²¹²Pb in the g9/2–i11/2–j15/2 shell model with a surface delta force

²¹²Pb is modelled as four neutrons outside an inert ²⁰⁸Pb core, in the finite basis of the orbits 1g9/2, 0i11/2 and 0j15/2 at ε = 0, 0.8 and 1.4 MeV. They interact only through the surface delta force −4πA δ(Ω₁₂), with all radial integrals set to 1 and A = 0.12 MeV. Bound the ground-state energy E, the lowest of 3,855 levels.

Bounds are rounded outwards (lower ones down, upper ones up). Gaps come from the printed numbers, and each set of other percentages is rounded to sum to 100%, counting any unlisted rest.

Diagonal elements of the interaction V, in MeV:
g9/2–g9/2, J = 0, 2, 4, 6, 8: −0.60, −0.15, −0.08, −0.04, −0.02
g9/2–i11/2, J = 1…10: 0, −0.02, 0, −0.03, 0, −0.06, 0, −0.09, 0, −0.22
g9/2–j15/2, J = 3…12: −0.47, 0, −0.19, 0, −0.12, 0, −0.08, 0, −0.04, 0
i11/2–i11/2, J = 0, 2, 4, 6, 8, 10: −0.72, −0.18, −0.09, −0.06, −0.04, −0.02
i11/2–j15/2, J = 2…13: 0, −0.02, 0, −0.03, 0, −0.05, 0, −0.07, 0, −0.11, 0, −0.24
j15/2–j15/2, J = 0, 2, 4, 6, 8, 10, 12, 14: −0.96, −0.24, −0.13, −0.09, −0.06, −0.04, −0.03, −0.02
Between J = 0 pairs in g9/2, i11/2, j15/2, V ≈ [−0.60, −0.66, −0.76; −0.66, −0.72, −0.83; −0.76, −0.83, −0.96].

Average over all determinants of (g9/2)⁴. Pair counts times means of the unrounded V are 6·(−0.067) for g9/2–g9/2. With Σε = 0, this centroid, which E can't exceed, is about −0.40.

H is the sum over 6 pairs of V + (ε₁ + ε₂)/3, whose lowest eigenvalues are at least −1.785 (J = 0⁺), −0.265 (J = 2⁺), −0.118 (J = 4⁺) and −0.069 (J = 6⁺). So E ≥ 6·(−1.785) ≥ −10.71. By Yang's bound one pair state holds at most 4·36/(2·38) = 36/19 pairs, so filling the multiplets gives E ≥ (36/19)·(−1.785) + (78/19)·(−0.265) ≥ −4.47.

Minimizing ⟨H⟩ over two-body density matrices that obey necessary conditions gives a lower bound. Coupled to good angular momentum, the matrix has 91 entries. D, Q and G require ⟨O†O⟩ ≥ 0 for O = aa, a†a† and a†a, and T1 and T2 require ⟨O†O + OO†⟩ ≥ 0 for a†a†a† and a†a†a, in blocks labelled by the rank and parity of O. Where a row's optimum clearly violates a block not yet imposed, one is named.
conditions | blocks, largest size | E ≥ | gap | violated eigenvalue | time
D | 25, 4 | −10.7082 | 433% | G(1⁺): −0.33 | 30 ms
DQ | 50, 4 | −10.7082 | 433% | G(1⁺): −0.33 | 80 ms
DG | 53, 5 | −2.3501 | 0.83% | T2(3/2⁺): −0.021 | 0.1 s
DQG | 78, 5 | −2.3501 | 0.83% | T2(3/2⁺): −0.021 | 0.1 s
+T1 | 117, 24 | −2.3501 | 0.83% | T2(3/2⁺): −0.021 | 0.6 s
+T2 | 160, 73 | −2.3359 | 0.098% | – | 8 s
From above, Hartree–Fock (0.3 s) gives −0.6340, seniority 0 (6 states, 6 ms) gives −2.3322 and diagonalization in the better parity sector (1,941 states, 50 ms) gives −2.3340. So −2.3359 ≤ E ≤ −2.3340 MeV, with the lower bound from the +T2 row, whose own certificate isn't printed. Gaps to that upper bound are shares of 1.9340 MeV, the trial state's gain below the centroid.

Of DQG's 28 G blocks, these matter most. Listed, from unrounded values, are the lowest eigenvalue at the DQ optimum, the MeV lost if the block is dropped, its squares' value in the trial state, and the main transitions in its leading square.
block | eigenvalue | loss | value | transitions
(1⁺) | −0.33 | 0.23 | <0.001 | 56% j15/2→j15/2, 24% i11/2→g9/2, 15% g9/2→g9/2
(7⁺) | −0.33 | 0.013 | <0.001 | 53% j15/2→j15/2, 35% g9/2→g9/2, 12% i11/2→i11/2
(3⁻) | −0.21 | 0.013 | <0.001 | 52% j15/2→g9/2, 29% j15/2→i11/2, 14% i11/2→j15/2
(5⁺) | −0.33 | 0.0067 | <0.001 | 69% j15/2→j15/2, 18% g9/2→g9/2, 10% i11/2→i11/2

The orbits' occupations (uncertified), and the number of pairs in the fullest J = 0 state, with I the total spin:
optimum | g9/2 | i11/2 | j15/2 | pairs | ⟨I²⟩
DQ | 1.67 | 1.18 | 1.15 | 6.00 | −313.7
DQG | 2.89 | 0.68 | 0.43 | 1.78 | 0.0
+T1 | 2.89 | 0.68 | 0.43 | 1.78 | 0.0
+T2 | 2.88 | 0.68 | 0.44 | 1.78 | 0.03
Hartree–Fock | 4.00 | 0.004 | 0 | 0.40 | 16.0
seniority 0 | 2.87 | 0.69 | 0.44 | 1.78 | 0
diagonalization | 2.88 | 0.69 | 0.44 | 1.78 | 0

The lowest level of each of these spins, with the same H, has these two lower bounds and upper bound:
I | DQG | +T2 | E ≤
0 | −2.36 | −2.34 | −2.33
2 | −2.34 | −2.33 | −1.25
4 | −2.31 | −2.27 | −1.15
6 | −2.25 | −2.18 | −1.12
8 | −2.15 | −2.03 | −1.10
10 | −2.00 | −1.82 | −0.60
These figures can't order I = 2 against I = 0. Above the I = 0 level, I = 4 lies at 0.06 to 1.19, I = 6 lies at 0.15 to 1.22 and I = 8 lies at 0.30 to 1.24 MeV, and I = 10 lies above it too.